A lower bound worked in full for silole (C₄H₆Si), (4e, 4o)

The model geometry is C2v, with these bond lengths in Å: C1–C2, C3–C4 1.34; C1–C4 1.46; Si–C2, Si–C3 1.89; C1–H1, C4–H6 1.08; C2–H2, C3–H5 1.08; Si–H3, Si–H4 1.46. Angles: C3–Si–C2 89°, H3–Si–C2 113°, H2–C2–Si 128°, H1–C1–C2 124°. Dihedrals: C3–Si–C2–C1 0°, H3–Si–C2–C1 about 115°, H2–C2–Si–C3 180°, H1–C1–C2–Si 180°. H is the Coulomb Hamiltonian of 4 electrons in the 4 natural orbitals of a ¹A₁ CASSCF/cc-pVDZ solution, with 20 inner orbitals (11 a₁, 2 b₁, 7 b₂) kept full.

Orbitals (C2v labels; main atomic weights):
1 (b₁): π(C–C); C1/C4 2p 62%, C2/C3 2p 36%
2 (a₂): π(C1–C2, C3–C4); C2/C3 2p 64%, C1/C4 2p 35%
3 (b₁): π*(C1–C2, C3–C4); C2/C3 2p 60%, C1/C4 2p 38%
4 (a₂): π*(C–C); C1/C4 2p 64%, C2/C3 2p 35%

With E_pq = Σ_σ a†_pσ a_qσ, and leaving out the constant energy of the nuclei and inner orbitals, H = Σ h_pq E_pq + ½ Σ (pq|rs)(E_pq E_rs − δ_qr E_ps). The integrals below, rounded to whole millihartrees (mEh), define this finite model, whose lower bounds say nothing about the continuum. Those not related to them by permutation symmetry are zero.
h₁₁ = −1360, h₂₂ = −1210, h₃₃ = −1040, h₄₄ = −928, h₁₃ = 66, h₂₄ = −41
(11|11) = 354, (22|22) = 336, (33|33) = 345, (44|44) = 377, (11|22) = 331, (11|33) = 337, (11|44) = 356, (22|33) = 333, (22|44) = 337, (33|44) = 350
(12|12) = 104, (13|13) = 75, (14|14) = 60, (23|23) = 70, (24|24) = 74, (34|34) = 116
(11|13) = −36, (11|24) = 34, (12|14) = 18, (12|23) = 41, (12|34) = −105, (13|22) = 6, (13|24) = −72, (13|33) = −4, (13|44) = −39, (14|23) = −48, (14|34) = −21, (22|24) = −5, (23|34) = −41, (24|33) = −1, (24|44) = 38

Enclose its lowest singlet energy E by a trial state and a certificate short enough to check.

Energy bounds are rounded outwards (lower ones down, upper ones up), and floors on eigenvalues and the certificate's constant are rounded down. Gaps come from the printed energies.

The determinant Φ with occupations |2200⟩ has E₀ = 2h₁₁ + 2h₂₂ + (11|11) + (22|22) + 4(11|22) − 2(12|12) = −3334. These orthogonal functions have its spin:
E₃₁E₄₂Φ, with squared norm 4 and coupling to Φ 4(13|24) − 2(14|23) = −192
E₃₂²Φ/2, with coupling to Φ (23|23) = 70, lies −2h₂₂ + 2h₃₃ − (22|22) + (33|33) − 4(11|22) + 4(11|33) + 2(12|12) − 2(13|13) = 431 above it
E₄₁²Φ/2, with coupling to Φ (14|14) = 60
E₃₁²Φ/2, with coupling to Φ (13|13) = 75
E₄₂²Φ/2, with coupling to Φ (24|24) = 74
On Φ and these, H − E₀ has the lower triangle [0; −192, 3256; 70, 306, 431; 60, 306, 0, 971; 75, −78, 104, 116, 707; 74, −78, 116, 104, 0, 793]. The coefficients 1, 0.08, −0.17, −0.07, −0.06, −0.05 give E ≤ −3334 − 41.3217/1.0655 ≤ −3372.78. Full CI, which is numerically exact, gives E ≤ −3389.985, so the correlation energy E₀ − E is 55.985 mEh.

On 4 electrons, H is a sum over pairs of K = (h + h′)/3 + v, where h and h′ act on the pair's two electrons and v is their repulsion. A singlet has on average 3 singlet and 3 triplet pairs. Each costs at least K's lowest eigenvalue for its spin (the D condition). The normalized pair 11 has 2×(−1360)/3 + 354 = −552.7, and 12 has (−1360 − 1210)/3 + 331 ± 104. Here are K's blocks, as rounded lower triangles, each with a floor on its eigenvalues that was proved by exact elimination.
Singlet 11, 13, 22, 24, 33, 44: [−552.7; −19.8, −388.0; 104.0, 58.0, −470.7; 25.5, −153.0, −26.4, −301.7; 75.0, 25.5, 70.0, −58.0, −348.3; 60.0, −29.7, 74.0, 34.4, 116.0, −241.7] ≥ −636.6
Singlet 12, 14, 23, 34: [−421.7; 38.3, −346.7; 69.0, −177.0, −347.0; −120.0, −38.0, −55.7, −190.0] ≥ −564.6
Triplet 12, 14, 23, 34: [−629.7; 2.3, −466.7; 13.0, −33.0, −487.0; −24.0, 4.0, −26.3, −422.0] ≥ −633.3
Triplet 13, 24: [−538.0; −57.0, −449.7] ≥ −566.0
So E ≥ −3×636.6 − 3×633.3 = −3809.7, a gap of 750% of the correlation energy.

Holes give the Q condition. The full shell has the Fock elements F₁₁ = −1360 + 354 + 2×331 − 104 + 2×337 − 75 + 2×356 − 60 = 803, F₂₂ = −1210 + 336 + 2×331 − 104 + 2×333 − 70 + 2×337 − 74 = 880, F₃₃ = −1040 + 345 + 2×337 − 75 + 2×333 − 70 + 2×350 − 116 = 1084, F₄₄ = −928 + 377 + 2×356 − 60 + 2×337 − 74 + 2×350 − 116 = 1285, F₁₃ = −60 and F₂₄ = 81, and the energy tr(h + F) = −486. Its 4 holes have −F for h and the same repulsion, and form 3 singlet and 3 triplet pairs.
Singlet 11, 13, 22, 24, 33, 44: [−181.3; −22.6, −217.0; 104.0, 58.0, −250.7; 25.5, −153.0, −45.3, −310.7; 75.0, 22.6, 70.0, −58.0, −377.7; 60.0, −29.7, 74.0, 15.6, 116.0, −479.7] ≥ −567.4
Singlet 12, 14, 23, 34: [−126.0; 25.0, −280.0; 67.0, −177.0, −251.7; −120.0, −40.0, −69.0, −323.7] ≥ −480.9
Triplet 12, 14, 23, 34: [−334.0; −11.0, −400.0; 15.0, −33.0, −391.7; −24.0, 2.0, −13.0, −555.7] ≥ −559.1
Triplet 13, 24: [−367.0; −57.0, −458.7] ≥ −486.1
So E ≥ −486 − 3×567.4 − 3×559.1 = −3865.5, a gap of 849%.

Subtracting squares first does better. Let γ_pq = ⟨E_pq⟩ and Γ_pq,rs = Σ_στ ⟨a†_pσ a†_qτ a_sτ a_rσ⟩ = Γ_qp,sr = Γ_rs,pq in a real state, so that ⟨H⟩ = Σ h_pq γ_pq + ½ Σ (pr|qs) Γ_pq,rs. ‖B‖² is ⟨B†B⟩ summed over any spin components, P†_pq = a†_p↑a†_q↓ + a†_q↑a†_p↓ (one term if p = q), and σ_pq = a†_p σ a_q with Pauli's matrices.
s₁ = ‖E₁₂ − 0.87E₃₄ − 0.4E₄₃ + 0.32E₂₁‖² = 0.1024γ₁₁ + γ₂₂ + 0.16γ₃₃ + 0.7569γ₄₄ + 1.1024Γ₁₂,₂₁ + 0.9169Γ₃₄,₄₃ + 0.64Γ₁₁,₂₂ − 1.3568Γ₁₃,₂₄ − 1.996Γ₁₄,₂₃ + 0.696Γ₃₃,₄₄
s₂ = ‖P†₁₁ + 0.91P†₂₂ + 0.24P†₃₃ + 0.2P†₄₄‖² = 1.9257 − γ₁₁ − 0.8281γ₂₂ − 0.0576γ₃₃ − 0.04γ₄₄ + 0.5Γ₁₁,₁₁ + 0.41405Γ₂₂,₂₂ + 0.0288Γ₃₃,₃₃ + 0.02Γ₄₄,₄₄ + 0.91Γ₁₁,₂₂ + 0.24Γ₁₁,₃₃ + 0.2Γ₁₁,₄₄ + 0.2184Γ₂₂,₃₃ + 0.182Γ₂₂,₄₄ + 0.048Γ₃₃,₄₄
s₃ = ‖P†₁₂ + 0.33P†₂₃ − 0.22P†₃₄‖² = 2.3146 − γ₁₁ − 1.1089γ₂₂ − 0.1573γ₃₃ − 0.0484γ₄₄ − 0.66γ₁₃ + 0.1452γ₂₄ + Γ₁₂,₁₂ + Γ₁₂,₂₁ + 0.1089Γ₂₃,₂₃ + 0.1089Γ₂₃,₃₂ + 0.0484Γ₃₄,₃₄ + 0.0484Γ₃₄,₄₃ + 0.66Γ₁₂,₂₃ + 0.66Γ₁₂,₃₂ − 0.44Γ₁₂,₃₄ − 0.44Γ₁₂,₄₃ − 0.1452Γ₂₃,₃₄ − 0.1452Γ₂₃,₄₃
s₄ = ‖σ₁₂ − 0.63σ₁₄ + 0.45σ₂₁ − 0.09σ₃₂‖² = 0.6075γ₁₁ + 3.0243γ₂₂ + 1.1907γ₄₄ − 3.78γ₂₄ − 2.405Γ₁₂,₁₂ − 1.2025Γ₁₂,₂₁ − 0.7938Γ₁₄,₁₄ − 0.3969Γ₁₄,₄₁ − 0.0162Γ₂₃,₂₃ − 0.0081Γ₂₃,₃₂ − 2.7Γ₁₁,₂₂ + 1.701Γ₁₁,₂₄ + 2.52Γ₁₂,₁₄ + 0.18Γ₁₂,₂₃ + 0.36Γ₁₂,₃₂ − 0.2268Γ₁₂,₃₄ + 1.26Γ₁₂,₄₁ − 0.1134Γ₁₂,₄₃ + 0.243Γ₁₃,₂₂
s₅ = ‖σ₁₁ + 0.51σ₂₂ + 0.1σ₁₃‖² = 3γ₁₁ + 0.7803γ₂₂ + 0.03γ₃₃ + 0.6γ₁₃ − 3Γ₁₁,₁₁ − 1.02Γ₁₂,₁₂ − 2.04Γ₁₂,₂₁ − 0.02Γ₁₃,₁₃ − 0.01Γ₁₃,₃₁ − 0.7803Γ₂₂,₂₂ − 0.6Γ₁₁,₁₃ − 0.204Γ₁₂,₂₃ − 0.102Γ₁₂,₃₂
s₆ = ‖E₁₃ − 0.75E₂₄ + 0.24E₃₁ − 0.24E₄₂‖² = 0.0576γ₁₁ + 0.0576γ₂₂ + γ₃₃ + 0.5625γ₄₄ + 1.0576Γ₁₃,₃₁ + 0.6201Γ₂₄,₄₂ + 0.48Γ₁₁,₃₃ − 0.84Γ₁₂,₃₄ − 1.6152Γ₁₄,₃₂ + 0.36Γ₂₂,₄₄
s₇ = ‖E₂₃ + 0.53E₁₂ − 0.35E₄₃ + 0.14E₃₂‖² = 0.3005γ₂₂ + 1.1225γ₃₃ + 0.2809Γ₁₂,₂₁ + 1.0196Γ₂₃,₃₂ + 0.1225Γ₃₄,₄₃ + 0.1484Γ₁₂,₂₃ + 1.06Γ₁₃,₂₂ − 0.371Γ₁₃,₂₄ + 0.28Γ₂₂,₃₃ − 0.7Γ₂₃,₃₄ − 0.098Γ₂₄,₃₃
s₈ = ‖P†₂₃ − 0.32P†₁₂ + 0.06P†₃₄‖² = 2.212 − 0.1024γ₁₁ − 1.1024γ₂₂ − 1.0036γ₃₃ − 0.0036γ₄₄ + 0.64γ₁₃ − 0.12γ₂₄ + 0.1024Γ₁₂,₁₂ + 0.1024Γ₁₂,₂₁ + Γ₂₃,₂₃ + Γ₂₃,₃₂ + 0.0036Γ₃₄,₃₄ + 0.0036Γ₃₄,₄₃ − 0.64Γ₁₂,₂₃ − 0.64Γ₁₂,₃₂ − 0.0384Γ₁₂,₃₄ − 0.0384Γ₁₂,₄₃ + 0.12Γ₂₃,₃₄ + 0.12Γ₂₃,₄₃
s₉ = ‖E₂₄ + 0.76E₁₃ − 0.08E₃₁ − 0.03E₄₂‖² = 0.0064γ₁₁ + 0.0009γ₂₂ + 0.5776γ₃₃ + γ₄₄ + 0.584Γ₁₃,₃₁ + 1.0009Γ₂₄,₄₂ − 0.1216Γ₁₁,₃₃ − 0.2056Γ₁₂,₃₄ + 1.5248Γ₁₄,₃₂ − 0.06Γ₂₂,₄₄

In ⟨H⟩ − 36s₁ − 142.2s₂ − 111.3s₃ − 20s₄ − 11.2s₅ − 52s₆ − 60s₇ − 3.4s₈ − 7s₉, these coefficients change:
constant: −1.9257×142.2 − 2.3146×111.3 − 2.212×3.4 ≥ −538.98
γ₁₁: −1360 − 0.1024×36 + 142.2 + 111.3 − 0.6075×20 − 3×11.2 − 0.0576×52 + 0.1024×3.4 − 0.0064×7 ≈ −1158.63
γ₂₂: −1210 − 36 + 0.8281×142.2 + 1.1089×111.3 − 3.0243×20 − 0.7803×11.2 − 0.0576×52 − 0.3005×60 + 1.1024×3.4 − 0.0009×7 ≈ −1091.33
γ₃₃: −1040 − 0.16×36 + 0.0576×142.2 + 0.1573×111.3 − 0.03×11.2 − 52 − 1.1225×60 + 1.0036×3.4 − 0.5776×7 ≈ −1140.38
γ₄₄: −928 − 0.7569×36 + 0.04×142.2 + 0.0484×111.3 − 1.1907×20 − 0.5625×52 + 0.0036×3.4 − 7 ≈ −1004.23
γ₁₃: 132 + 0.66×111.3 − 0.6×11.2 − 0.64×3.4 ≈ 196.56
γ₂₄: −82 − 0.1452×111.3 + 3.78×20 + 0.12×3.4 ≈ −22.15
Γ₁₁,₁₁: 177 − 0.5×142.2 + 3×11.2 = 139.5
Γ₁₂,₁₂: 331 − 111.3 + 2.405×20 + 1.02×11.2 − 0.1024×3.4 ≈ 278.88
Γ₁₂,₂₁: 104 − 1.1024×36 − 111.3 + 1.2025×20 + 2.04×11.2 − 0.2809×60 − 0.1024×3.4 ≈ −17.29
Γ₁₃,₁₃: 337 + 0.02×11.2 ≈ 337.22
Γ₁₃,₃₁: 75 + 0.01×11.2 − 1.0576×52 − 0.584×7 ≈ 16.03
Γ₁₄,₁₄: 356 + 0.7938×20 ≈ 371.88
Γ₁₄,₄₁: 60 + 0.3969×20 ≈ 67.94
Γ₂₂,₂₂: 168 − 0.41405×142.2 + 0.7803×11.2 ≈ 117.86
Γ₂₃,₂₃: 333 − 0.1089×111.3 + 0.0162×20 − 3.4 ≈ 317.8
Γ₂₃,₃₂: 70 − 0.1089×111.3 + 0.0081×20 − 1.0196×60 − 3.4 ≈ −6.53
Γ₂₄,₄₂: 74 − 0.6201×52 − 1.0009×7 ≈ 34.75
Γ₃₃,₃₃: 172.5 − 0.0288×142.2 ≈ 168.4
Γ₃₄,₃₄: 350 − 0.0484×111.3 − 0.0036×3.4 ≈ 344.6
Γ₃₄,₄₃: 116 − 0.9169×36 − 0.0484×111.3 − 0.1225×60 − 0.0036×3.4 ≈ 70.24
Γ₄₄,₄₄: 188.5 − 0.02×142.2 ≈ 185.66
Γ₁₁,₁₃: −72 + 0.6×11.2 = −65.28
Γ₁₁,₂₂: 104 − 0.64×36 − 0.91×142.2 + 2.7×20 ≈ 5.56
Γ₁₁,₂₄: 36 − 1.701×20 = 1.98
Γ₁₁,₃₃: 75 − 0.24×142.2 − 0.48×52 + 0.1216×7 ≈ 16.76
Γ₁₁,₄₄: 60 − 0.2×142.2 = 31.56
Γ₁₂,₁₄: 68 − 2.52×20 = 17.6
Γ₁₂,₂₃: 82 − 0.66×111.3 − 0.18×20 + 0.204×11.2 − 0.1484×60 + 0.64×3.4 ≈ 0.5
Γ₁₂,₃₂: 12 − 0.66×111.3 − 0.36×20 + 0.102×11.2 + 0.64×3.4 ≈ −65.34
Γ₁₂,₃₄: −144 + 0.44×111.3 + 0.2268×20 + 0.84×52 + 0.0384×3.4 + 0.2056×7 ≈ −45.24
Γ₁₂,₄₁: 36 − 1.26×20 = 10.8
Γ₁₂,₄₃: −96 + 0.44×111.3 + 0.1134×20 + 0.0384×3.4 ≈ −44.63
Γ₁₃,₂₂: 82 − 0.243×20 − 1.06×60 = 13.54
Γ₁₃,₂₄: −210 + 1.3568×36 + 0.371×60 ≈ −138.9
Γ₁₄,₂₃: −210 + 1.996×36 ≈ −138.14
Γ₁₄,₃₂: −144 + 1.6152×52 − 1.5248×7 ≈ −70.68
Γ₂₂,₃₃: 70 − 0.2184×142.2 − 0.28×60 ≈ 22.14
Γ₂₂,₄₄: 74 − 0.182×142.2 − 0.36×52 + 0.06×7 ≈ 29.82
Γ₂₃,₃₄: −82 + 0.1452×111.3 + 0.7×60 − 0.12×3.4 ≈ −24.25
Γ₂₃,₄₃: −2 + 0.1452×111.3 − 0.12×3.4 ≈ 13.75
Γ₂₄,₃₃: −82 + 0.098×60 = −76.12
Γ₃₃,₄₄: 116 − 0.696×36 − 0.048×142.2 ≈ 84.12
Sharing each, unrounded, among its equal moments gives new integrals, and a new K.
Singlet 11, 13, 22, 24, 33, 44: [−493.42; 0.17, −413.08; 5.56, 9.57, −491.83; 1.40, −117.45, −12.29, −326.77; 16.76, 40.67, 22.14, −53.82, −423.44; 31.56, −29.70, 29.82, 48.52, 84.12, −298.17] ≥ −498.75
Singlet 12, 14, 23, 34: [−488.40; 10.51, −281.14; 0.34, −104.41, −432.63; −44.94, −27.24, −8.94, −300.02] ≥ −498.68
Triplet 12, 14, 23, 34: [−453.82; −0.29, −417.01; 0.16, −33.73, −419.57; −0.31, 14.76, −15.31, −440.51] ≥ −453.84
Triplet 13, 24: [−445.14; −21.45, −396.27] ≥ −453.22
So E ≥ −538.98 − 3×498.75 − 3×453.84 = −3396.75, a gap of 12%, and with the short trial state −3396.75 ≤ E ≤ −3372.78.

What each square buys, with the weights optimized afresh each time:
square | E ≥ with those up to it | E ≥ with all but it
s₁ | −3557.3 | −3448.9
s₂ | −3530.5 | −3544.6
s₃ | −3507.8 | −3468.4
s₄ | −3478.8 | −3479.5
s₅ | −3448.5 | −3430.6
s₆ | −3432.1 | −3444.7
s₇ | −3397.4 | −3432.1
s₈ | −3396.9 | −3397.1
s₉ | −3396.4 | −3396.9

A semidefinite program over all squares of aa, a†a† and a†a (DQG) certifies −3391.293 (a gap of 2.3%, in 0.06 s). Adding T1 and T2′, the sums of two squares of cubic operators whose three-electron terms cancel, gives −3389.986 (exact but for rounding).